Extended Bose–Hubbard model on the body-centred tetragonal lattice at fixed chemical potential: moment bootstrap

Each site of the infinite body-centred tetragonal lattice (square layers, each site above the centre of a square) holds any number of bosons, n = b†b. A site has 4 in-plane bonds and 8 interlayer bonds.
H = −Σ_in-plane (b_i†b_j + h.c.) − ½ Σ_interlayer (b_i†b_j + h.c.) + (1/3) Σ_in-plane n_i n_j + (1/6) Σ_interlayer n_i n_j + 5 Σ n_i(n_i − 1) − 3 Σ n_i.
Bound e, the lowest energy per site over all particle numbers.

Bounds and proved ranges are rounded outwards (lower ends down, upper ends up). Gaps come from the rounded bounds.

For a first lower bound, dropping (b_i − b_j)†(b_i − b_j) ≥ 0 and n_i n_j ≥ 0 from every bond leaves 5n(n − 1) − 11n on each site. For n = 0, 1, 2, … this convex function starts 0, −11, −12, −3, 16, so e ≥ −12.

Trial states give the upper bounds −6.140 from a mean-field product with ⟨n⟩ = 1.06 and |⟨b⟩| = 0.97; −6.166 from a product of clusters of 4 sites.

The bootstrap works with the moments of a large periodic lattice's ground state, which stays a ground state when averaged over the space group, complex conjugation and the global phase. Let 1 be a neighbour of site 0 across an in-plane bond and 2 be a neighbour across an interlayer bond, and average over the choices. Then
e = −3⟨n⟩ + 5⟨b†²b²⟩ − 4⟨b₀†b₁⟩ − 4⟨b₀†b₂⟩ + (2/3)⟨n₀n₁⟩ + (2/3)⟨n₀n₂⟩.
Minimizing this under constraints that the ground state obeys gives a lower bound. For any operators O, the matrix ⟨O†O′⟩ is positive (positivity), and ⟨[H, O]⟩ = 0 (stationarity). As no O can lower the energy, the matrix G(O, O′) = ½⟨O†[H, O′] + O′†[H, O]⟩ is positive too (stability). For example,
G(b, b) = 3⟨n⟩ − 10⟨b†²b²⟩ + 4⟨b₀†b₁⟩ + 4⟨b₀†b₂⟩ − (4/3)⟨n₀n₁⟩ − (4/3)⟨n₀n₂⟩
G(b†, b†) = −3 + (59/3)⟨n⟩ + 10⟨b†²b²⟩ − 4⟨b₀†b₁⟩ − 4⟨b₀†b₂⟩ + (4/3)⟨n₀n₁⟩ + (4/3)⟨n₀n₂⟩
G(n, n) = 4⟨b₀†b₁⟩ + 4⟨b₀†b₂⟩
G(b², b²) = −4⟨b†²b²⟩ − 20⟨b†³b³⟩ + 8⟨b₀†²b₀b₁⟩ + 8⟨b₀†²b₀b₂⟩ − (8/3)⟨b₀†²b₁†b₀²b₁⟩ − (8/3)⟨b₀†²b₂†b₀²b₂⟩
G(b†b², b†b²) = −7⟨b†²b²⟩ − 27⟨b†³b³⟩ − 10⟨b†⁴b⁴⟩ + 8⟨b₀†²b₀b₁⟩ + 8⟨b₀†²b₀b₂⟩ − (4/3)⟨b₀†²b₁†b₀²b₁⟩ − (4/3)⟨b₀†²b₂†b₀²b₂⟩ + 4⟨b₀†³b₀²b₁⟩ + 4⟨b₀†³b₀²b₂⟩ − (4/3)⟨b₀†³b₁†b₀³b₁⟩ − (4/3)⟨b₀†³b₂†b₀³b₂⟩
G(b†², b†²) = 8 + (440/3)⟨n⟩ + 124⟨b†²b²⟩ + 20⟨b†³b³⟩ − 16⟨b₀†b₁⟩ − 16⟨b₀†b₂⟩ + (32/3)⟨n₀n₁⟩ + (32/3)⟨n₀n₂⟩ − 8⟨b₀†²b₀b₁⟩ − 8⟨b₀†²b₀b₂⟩ + (8/3)⟨b₀†²b₁†b₀²b₁⟩ + (8/3)⟨b₀†²b₂†b₀²b₂⟩
G(b, b†b²) = −7⟨b†²b²⟩ − 10⟨b†³b³⟩ + 4⟨b₀†²b₀b₁⟩ + 4⟨b₀†²b₀b₂⟩ − (4/3)⟨b₀†²b₁†b₀²b₁⟩ − (4/3)⟨b₀†²b₂†b₀²b₂⟩

The first rung is positivity for the operators 1, b₀², b₀³, and b, b† and n on site 0 and its 12 neighbours. Later rungs add stationarity and stability, which grow with the moments in use, and these groups of operators with their adjoints (not counting any that the first rung has):
hops (24 operators): b_i†b_j, n_j on bonds at site 0
cubics (122 operators): b_i, n_i b_i, n_i b_j, b_i†b_j² on the hops' bonds
pairs (49 operators): b_i², b_i b_j there
quartics (73 operators): b_i†²b_i², b_i†²b_i b_j, n_i n_j there
integers: ⟨O†(n₀ − m)(n₀ − m − 1)O′⟩ is positive, for m = 0…3 and O of degree 2 or less
Each dual certificate is checked in interval arithmetic. Its residual is controlled by a priori bounds ⟨b†ᵏbᵏ⟩ ≤ 2.1, 2.4, 2.6, 3.5, … for k = 1, 2, …, which follow from G(bᵏ, bᵏ) ≥ 0.

Each row keeps the earlier constraints. Where there was a choice, the first column shows the gap that each candidate would leave, and the best was taken. Gaps to −6.166 are relative to the size of the best trial state's hopping energy, which is 7.59.
gap if added | added | moments | largest matrix | e ≥ | gap | seconds (other candidates excluded)
– | first rung | 19 | 14 | −10.106 | 52% | 0.04
– | stationarity and stability | 85 | 14 | −10.106 | 52% | 0.07
hops 9.2%, cubics 10%, pairs 52%, quartics 46%, integers 46% | hops | 516 | 38 | −6.863 | 9.2% | 1
cubics 4.9%, pairs 5.9%, quartics 4.3%, integers 9.0% | quartics | 1214 | 111 | −6.490 | 4.3% | 6
cubics 3.6%, pairs 4.2%, integers 4.1% | cubics | 4062 | 111 | −6.438 | 3.6% | 130
pairs 3.6%, integers 3.6% | pairs | 4065 | 111 | −6.437 | 3.6% | 140
– | integers | 4065 | 111 | −6.435 | 3.5% | 150
The last rung has 97 stationarity equations. Its gap is 5.9% without stability, 5.1% without hops, 3.9% without quartics, 3.9% without cubics, 3.6% without pairs, 3.6% without integers and still 3.5% without stationarity.

Some optimal moments of the first and last rungs follow. They are uncertified, and quantities at an optimum use their unrounded values. Extremizing a moment on the last rung, with the energy held below the best trial state's, proves a range for it. A dash marks a first-rung moment that isn't in e, or a range that wasn't calculated.
moment | first rung | last rung | proved range
⟨n⟩ | 1.26 | 1.08 | 0.98 to 1.14
⟨b†²b²⟩ | 0.33 | 0.62 | 0.47 to 0.71
⟨b₀†b₁⟩ | 1.26 | 0.98 | 0.85 to 1.03
⟨b₀†b₂⟩ | 1.263 | 0.966 | –
⟨n₀n₁⟩ | 1.596 | 1.106 | –
⟨b†³b³⟩ | – | 0.190 | –
At the last optimum, G(b, b†b²)² ≤ G(b, b) G(b†b², b†b²) reads 1.61² ≤ 1.86 × 3.03. The bounds leave open whether the density is exactly 1. In all, −6.435 ≤ e ≤ −6.166. Fitted to the last rung's moments, the operator A ≈ b₀ + 0.55n₀b₀ − 0.16 Σ_in-plane b_j − 0.031 Σ_interlayer b_j + 0.015n₀ Σ_in-plane b_j + 0.0015n₀ Σ_interlayer b_j − 0.082 Σ_in-plane n_j b_j − 0.057 Σ_interlayer n_j b_j has ⟨A†A⟩ = 0.00030 before rounding, against 1.1 for its first term alone, so its square is a nearly tight constraint.

With stationarity, stability, hops, quartics and cubics added, at other chemical potentials:
coefficient of Σ n | e ≥ | trial state's e | ⟨n⟩
2 | −2.12 | −1.93 | 0.53 to 0.70
−1/2 | −4.01 | −3.77 | 0.76 to 0.93
−11/2 | −9.40 | −9.09 | 1.19 to 1.35
−8 | −12.88 | −12.54 | 1.40 to 1.55